CH₃⁸⁺ as an irregular cluster: a lower bound from the local energy of a combination of Slater functions

An electron moves around these fixed nuclei, with positions (x, y, z) in bohr:
  1: charge 6 at (−0.01, −0.01, 0)
  2: charge 1 at (0.53, 0.32, 0.09)
  3: charge 1 at (1.08, 0.3, −0.01)
  4: charge 1 at (0.08, 0.7, 0)
E is the ground-state energy. In atomic units, without the constant repulsion between the nuclei, H = −∇²/2 + V, where V is the sum over the nuclei of −(charge)/(distance from the nucleus). Write Δ for ∇².
A variational calculation with many Gaussians gives E ≈ −21.880 (computed). The task is to prove a lower bound without a basis set.

Terms that are alike share a coefficient, and are written as sums:
  Σ is over all the nuclei
  Σ_A is over nucleus 1
  Σ_B is over nucleus 2
  Σ_C is over nucleus 3
  Σ_D is over nucleus 4
  Σ_K is over the pair (2, 3), 0.56 apart
  Σ_L is over the pair (2, 4), 0.60 apart
  Σ_M is over the pair (1, 2), 0.64 apart
  Σ_N is over the pair (1, 4), 0.72 apart
Inside a sum, a is the electron's distance from the first nucleus and b from the second. So |∇a| = 1 and Δa = 2/a, and c = ∇a·∇b is the cosine of the angle between the directions to the two nuclei. Also r² = x² + y² + z².

For a positive function P, which may have cusps but no kink across a surface, the local energy of φ = P is
  W = Hφ/φ = V − ΔP/(2P).
For any state ψ, integration by parts gives ⟨ψ|H − W|ψ⟩ = ∫|∇ψ − ψ∇φ/φ|²/2 ≥ 0, so E ≥ inf W (Barta's inequality). If P is a linear combination of fixed functions, W ≥ a given bound is one linear constraint on the coefficients for each point, so the best bound comes from linear programs, and needs no integrals. Only a few constraints are active. Adding a multiple of f to P changes W at the rate ((V − W)f − Δf/2)/P. The sum of these rates, weighted by the active constraints' Lagrange multipliers, is the rate at which the best bound starts to change, so it gives the coefficient's sign. The exception is an f that outgrows P far away, as a negative coefficient would then make P negative. Limits are for ε → 0⁺. Where W diverges, the constraint is that its leading coefficient is not negative, and the rates are those of that coefficient. The rates use the printed coefficients. Multipliers and optimized values are only computed. The multipliers add up to 1, apart from those where W diverges, and negligible ones are left out. “Proved” means that P > 0 and W ≥ the bound were verified for all configurations by interval arithmetic on boxes, with 1/r as a coordinate far away, and with each pole bounded through its coefficient. Proved bounds are rounded down, and the gaps and their percentages come from the bounds and E as printed.

Far away, W tends to −k²/2 if P falls off as exp(−kr), so the bound can only approach E if k ≤ √(−2E) ≈ 6.62. Start with equal orbitals on all the nuclei, P = Σ(exp(−6a)). At a nucleus, W has a pole with coefficient 6/P minus the charge. For one nucleus of each kind:
  nucleus 1: P ≈ 1.036, coefficient −0.208
  nucleus 2: P ≈ 1.084, coefficient 4.535
  nucleus 3: P ≈ 1.038, coefficient 4.780
  nucleus 4: P ≈ 1.043, coefficient 4.753
A negative pole leaves W unbounded below, so this gives no bound.

Each new term comes from a scan of simple ones, with exponents and constants sized from the variational calculation. Every candidate in turn is added, with all the coefficients roughly optimized, and is set aside if that fails or makes them very large. One of the rest is picked by how close its bound comes to the computed E, with a penalty for a long formula. The other candidates shown are sampled afterwards, favouring those that gain, but leaving out any that beat it or nearly tie. Pairs of the candidates shown are tried too, though some may be skipped. A pair is kept only if it looks clearly better than those tried that include the term picked and have no tiny coefficient. The search also tries dropping a term that it added earlier. These tries are reported only when they are adopted.

Round 1. About 170 candidates are tried for a term βf, including these:
  f = Σ_A(exp(−6a)/(0.5 + a)), Δf = Σ_A((−12/(a(0.5 + a)) + 36/(0.5 + a) − 2/(a(0.5 + a)²) + 12/(0.5 + a)² + 2/(0.5 + a)³) exp(−6a)).
  f = Σ_M(exp(−3a − 6b)), Δf = Σ_M((−6/a − 12/b + 45 + 36c) exp(−3a − 6b)).
  f = Σ_L(exp(−6a − 3b)), Δf = Σ_L((−12/a − 6/b + 45 + 36c) exp(−6a − 3b)).
  f = x exp(−10√(0.05 + r²)), Δf = (100r²x/(0.05 + r²) + 10r²x/((0.05 + r²)√(0.05 + r²)) − 50x/√(0.05 + r²)) exp(−10√(0.05 + r²)).
With all the coefficients optimized again:
  f | best β | bound
  Σ_A(exp(−6a)/(0.5 + a)) | 0.25 | −27
  Σ_M(exp(−3a − 6b)) | −3.4 | −66
  Σ_L(exp(−6a − 3b)) | no bound
  x exp(−10√(0.05 + r²)) | no bound
Keep Σ_A(exp(−6a)/(0.5 + a)), so that P = Σ(exp(−6a)) + β Σ_A(exp(−6a)/(0.5 + a)).
With β = 0.3, E ≥ −27.5 is proved, which leaves a gap of 5.6 to the computed E.
At the optimum, the active constraint is:
  (1) (0.13, 0.17, 0.02), 0.23 from nucleus 1: multiplier 1

Round 2. About 170 candidates are tried for a term γf, including these:
  f = exp(−6√(0.05 + r²)), Δf = (36r²/(0.05 + r²) + 6r²/((0.05 + r²)√(0.05 + r²)) − 18/√(0.05 + r²)) exp(−6√(0.05 + r²)).
  f = Σ_N(b² exp(−6a)), Δf = Σ_N((6 − 12b²/a + 36b² − 24bc) exp(−6a)). It outgrows P far away, so γ ≥ 0.
  f = Σ_M(exp(−6a)/(0.5 + b)), Δf = Σ_M((−12/(a(0.5 + b)) + 36/(0.5 + b) − 2/(b(0.5 + b)²) + 12c/(0.5 + b)² + 2/(0.5 + b)³) exp(−6a)).
One more from the sample is left out, because its weighted sum of rates is unreliable.
With all the coefficients optimized again:
  f | rate at (1) | best γ | bound
  exp(−6√(0.05 + r²)) | 3.8 | 7.9 | −24.0
  Σ_N(b² exp(−6a)) | −3.4 | no gain (meaning under about 1% of what is left to gain)
  Σ_M(exp(−6a)/(0.5 + b)) | 6.3 | 2.2 | −24.4
Keep exp(−6√(0.05 + r²)), so that P = Σ(exp(−6a)) + β Σ_A(exp(−6a)/(0.5 + a)) + γ exp(−6√(0.05 + r²)).
With γ = 8 and β = 4, E ≥ −24.1 is proved, which leaves a gap of 2.2.
At the optimum, the active constraints are:
  (1) (0.2, 0.33, 0.02), 0.34 from nucleus 2: multiplier 0.87
  (2) (0.03, 0.03, 0.01), 0.057 from nucleus 1: multiplier 0.13

Round 3. About 170 candidates are tried for a term δf, including these:
  f = Σ_D(a exp(−6a)), Δf = Σ_D((2/a − 24 + 36a) exp(−6a)). It outgrows P far away, so δ ≥ 0.
  f = Σ_N((b − a) exp(−6b)), Δf = Σ_N((−2/a + 2/b − 24 + 12a/b − 36a + 36b + 12c) exp(−6b)).
  f = Σ_C(a exp(−6a)), Δf = Σ_C((2/a − 24 + 36a) exp(−6a)). It outgrows P far away, so δ ≥ 0.
  f = Σ_N(exp(−3a − 3b)/(a + b)), Δf = Σ_N((−6/(a(a + b)) − 6/(b(a + b)) + 18(1 + c)/(a + b) − 2/(a(a + b)²) − 2/(b(a + b)²) + 12(1 + c)/(a + b)² + 4(1 + c)/(a + b)³) exp(−3a − 3b)).
  f = Σ_M((a − b)² exp(−3a − 3b)), Δf = Σ_M((4(a − b)/a − 6(a − b)²/a − 4(a − b)/b − 6(a − b)²/b + 4(1 − c) + 18(1 + c)(a − b)²) exp(−3a − 3b)).
  f = Σ_M((b² − a²) exp(−10b)), Δf = Σ_M((20a²/b − 60b − 100a² + 40ac + 100b²) exp(−10b)).
With all the coefficients optimized again:
  f | rates at (1), (2) | weighted sum | best δ | bound
  Σ_D(a exp(−6a)) | 0.25, −0.13 | 0.20 | 4.0 | −23.81
  Σ_N((b − a) exp(−6b)) | 0.74, −0.070 | 0.63 | 1.1 | −23.62
  Σ_C(a exp(−6a)) | −0.012, −0.019 | −0.013 | no gain
  Σ_N(exp(−3a − 3b)/(a + b)) | 1.6, −0.14 | 1.4 | 1.1 | −23.61
  Σ_M((a − b)² exp(−3a − 3b)) | −0.25, 0.092 | −0.21 | −12 | −23.08
  Σ_M((b² − a²) exp(−10b)) | 0.31, −0.0099 | 0.27 | 1.3 | −23.76
Keep Σ_M((a − b)² exp(−3a − 3b)), so that P = Σ(exp(−6a)) + β Σ_A(exp(−6a)/(0.5 + a)) + γ exp(−6√(0.05 + r²)) + δ Σ_M((a − b)² exp(−3a − 3b)).
With δ = −11, γ = 9 and β = 5.5, E ≥ −23.11 is proved, which leaves a gap of 1.2.

Round 4. So far k = 6. Try other values in P = Σ(exp(−ka)) + β Σ_A(exp(−ka)/(0.5 + a)) + γ exp(−k√(0.05 + r²)) + δ Σ_M((a − b)² exp(−0.5ka − 0.5kb)), optimizing the coefficients for each:
  k = 4.7: set aside (meaning that the optimization failed, or made a coefficient far larger)
  k = 5.2: set aside
  k = 5.7: set aside
  k = 6: −23.08
  k = 6.2: −23.27
  k = 6.6: −24.01
So k stays at 6.

Round 5. About 160 candidates are tried for a term ηf, including these:
  f = Σ_N(exp(−3a − 3b)), Δf = Σ_N((−6/a − 6/b + 18 + 18c) exp(−3a − 3b)).
  f = Σ_K((a − b) exp(−6a)), Δf = Σ_K((2/a − 2/b − 24 + 12b/a + 36a − 36b + 12c) exp(−6a)).
  f = Σ_C(a exp(−6a)). It outgrows P far away, so η ≥ 0.
  f = Σ_A(exp(−10a)), Δf = Σ_A((100 − 20/a) exp(−10a)).
With all the coefficients optimized again:
  f | best η | bound
  Σ_N(exp(−3a − 3b)) | 1.4 | −22.55
  Σ_K((a − b) exp(−6a)) | no gain
  Σ_C(a exp(−6a)) | no gain
  Σ_A(exp(−10a)) | 6.5 | −23.00
Keep Σ_N(exp(−3a − 3b)), so that P = Σ(exp(−6a)) + β Σ_A(exp(−6a)/(0.5 + a)) + γ exp(−6√(0.05 + r²)) + δ Σ_M((a − b)² exp(−3a − 3b)) + η Σ_N(exp(−3a − 3b)).
With η = 1.4, δ = −8, γ = 10 and β = 7.2, E ≥ −22.57 is proved, which leaves a gap of 0.69.
At the optimum, the active constraints are:
  (1) (0.07, 0.05, 0.06), 0.12 from nucleus 1: multiplier 0.71
  (2) (0.52, 0.14, −0.16), 0.31 from nucleus 2: multiplier 0.17
  (3) (0.13, 0.25, −0.17), 0.34 from nucleus 1: multiplier 0.12

Round 6. About 160 candidates are tried for a term ζf, including these:
  f = Σ_A(exp(−20a)), Δf = Σ_A((400 − 40/a) exp(−20a)).
  f = Σ_K(b exp(−6a)), Δf = Σ_K((2/b − 12b/a + 36b − 12c) exp(−6a)). It outgrows P far away, so ζ ≥ 0.
  f = x² exp(−10√(0.05 + r²)), Δf = (2 + 100r²x²/(0.05 + r²) + 10r²x²/((0.05 + r²)√(0.05 + r²)) − 70x²/√(0.05 + r²)) exp(−10√(0.05 + r²)).
  f = Σ_K(exp(−3a − 6b)), Δf = Σ_K((−6/a − 12/b + 45 + 36c) exp(−3a − 6b)).
  f = Σ_B(a exp(−20a)), Δf = Σ_B((2/a − 80 + 400a) exp(−20a)).
  f = y exp(−6√(0.2 + r²))/(0.2 + r²), Δf = (−30y/((0.2 + r²)√(0.2 + r²)) − 10y/(0.2 + r²)² + 36r²y/(0.2 + r²)² + 30r²y/((0.2 + r²)²√(0.2 + r²)) + 8r²y/(0.2 + r²)³) exp(−6√(0.2 + r²)).
With all the coefficients optimized again:
  f | rates at (1), (2), (3) | weighted sum | best ζ | bound
  Σ_A(exp(−20a)) | −0.70, −0.0024, −0.065 | −0.51 | −0.71 | −22.30
  Σ_K(b exp(−6a)) | −0.17, 1.1, −0.027 | 0.063 | 0.51 | −22.53
  x² exp(−10√(0.05 + r²)) | −0.0052, 0.0088, −0.0019 | −0.0024 | no gain
  Σ_K(exp(−3a − 6b)) | −0.0028, −0.062, −0.0081 | −0.014 | −0.84 | −22.54
  Σ_B(a exp(−20a)) | −0.00023, −0.070, −0.0016 | −0.012 | −1.9 | −22.53
  y exp(−6√(0.2 + r²))/(0.2 + r²) | 0.034, 0.041, 0.28 | 0.065 | 0.78 | −22.51
Keep Σ_A(exp(−20a)), so that P = Σ(exp(−6a)) + β Σ_A(exp(−6a)/(0.5 + a)) + γ exp(−6√(0.05 + r²)) + δ Σ_M((a − b)² exp(−3a − 3b)) + η Σ_N(exp(−3a − 3b)) + ζ Σ_A(exp(−20a)).
With ζ = −0.7, η = 1.7, δ = −9, γ = 9 and β = 6.35, E ≥ −22.32 is proved, which leaves a gap of 0.44.
At the optimum, the active constraints are:
  (1) (−0.02, 0.14, 0.29), 0.33 from nucleus 1: multiplier 0.39
  (2) (0.05, 0.03, 0.01), 0.073 from nucleus 1: multiplier 0.23
  (3) (0.28, −0.12, −0.18), 0.36 from nucleus 1: multiplier 0.2
  (4) (0.19, 0.06, −0.29), 0.36 from nucleus 1: multiplier 0.09
  (5) (0.57, 0.14, −0.15), 0.30 from nucleus 2: multiplier 0.09

Round 7. About 160 candidates are tried for a term κf, including these:
  f = Σ_N(exp(−6a)/(0.5 + b)), Δf = Σ_N((−12/(a(0.5 + b)) + 36/(0.5 + b) − 2/(b(0.5 + b)²) + 12c/(0.5 + b)² + 2/(0.5 + b)³) exp(−6a)).
  f = Σ_A(exp(−10a)).
  f = Σ_L((a + b) exp(−3a − 3b)), Δf = Σ_L((2/a + 2/b − 24 − 6a/b − 6b/a + 18a + 18b − 12c + 18ac + 18bc) exp(−3a − 3b)). It outgrows P far away, so κ ≥ 0.
  f = Σ_N(exp(−3a − 3b)/(a + b)).
  f = Σ_L(a exp(−6b)), Δf = Σ_L((2/a − 12a/b + 36a − 12c) exp(−6b)). It outgrows P far away, so κ ≥ 0.
  f = Σ_L((a − b) exp(−6a)), Δf = Σ_L((2/a − 2/b − 24 + 12b/a + 36a − 36b + 12c) exp(−6a)).
  f = Σ_K(exp(−6b)/(0.2 + a)), Δf = Σ_K((−12/(b(0.2 + a)) + 36/(0.2 + a) − 2/(a(0.2 + a)²) + 12c/(0.2 + a)² + 2/(0.2 + a)³) exp(−6b)).
With all the coefficients optimized again:
  f | rates at (1), (2), (3), (4), (5) | weighted sum | best κ | bound
  Σ_N(exp(−6a)/(0.5 + b)) | 0.046, 0.21, −0.094, −0.032, −0.15 | 0.031 | 0.39 | −22.29
  Σ_A(exp(−10a)) | −0.342, 1.14, −0.322, −0.317, −0.108 | 0.026 | 5.0 | −22.21
  Σ_L((a + b) exp(−3a − 3b)) | 0.0055, −0.20, −0.00059, 0.023, 0.82 | 0.032 | 0.78 | −22.29
  Σ_N(exp(−3a − 3b)/(a + b)) | 0.029, −0.10, −0.089, −0.050, −0.093 | −0.042 | −0.22 | −22.30
  Σ_L(a exp(−6b)) | −0.037, −0.073, −0.0090, −0.022, −0.0086 | −0.036 | no gain
  Σ_L((a − b) exp(−6a)) | 0.034, 0.034, 0.050, 0.053, −1.1 | −0.063 | no gain
  Σ_K(exp(−6b)/(0.2 + a)) | −0.011, −0.019, −0.046, −0.036, −0.20 | −0.039 | no gain
Keep Σ_A(exp(−10a)), so that P = Σ(exp(−6a)) + β Σ_A(exp(−6a)/(0.5 + a)) + γ exp(−6√(0.05 + r²)) + δ Σ_M((a − b)² exp(−3a − 3b)) + η Σ_N(exp(−3a − 3b)) + ζ Σ_A(exp(−20a)) + κ Σ_A(exp(−10a)).
With κ = 5, ζ = −1.1, η = 1.6, δ = −8, γ = 13.6 and β = 4.43, E ≥ −22.23 is proved, which leaves a gap of 0.35.

In all, P = Σ(exp(−6a)) + 4.43 Σ_A(exp(−6a)/(0.5 + a)) + 13.6 exp(−6√(0.05 + r²)) − 8 Σ_M((a − b)² exp(−3a − 3b)) + 1.6 Σ_N(exp(−3a − 3b)) − 1.1 Σ_A(exp(−20a)) + 5 Σ_A(exp(−10a))
gives E ≥ −22.23. The gap is 1.6% of the binding energy, −E.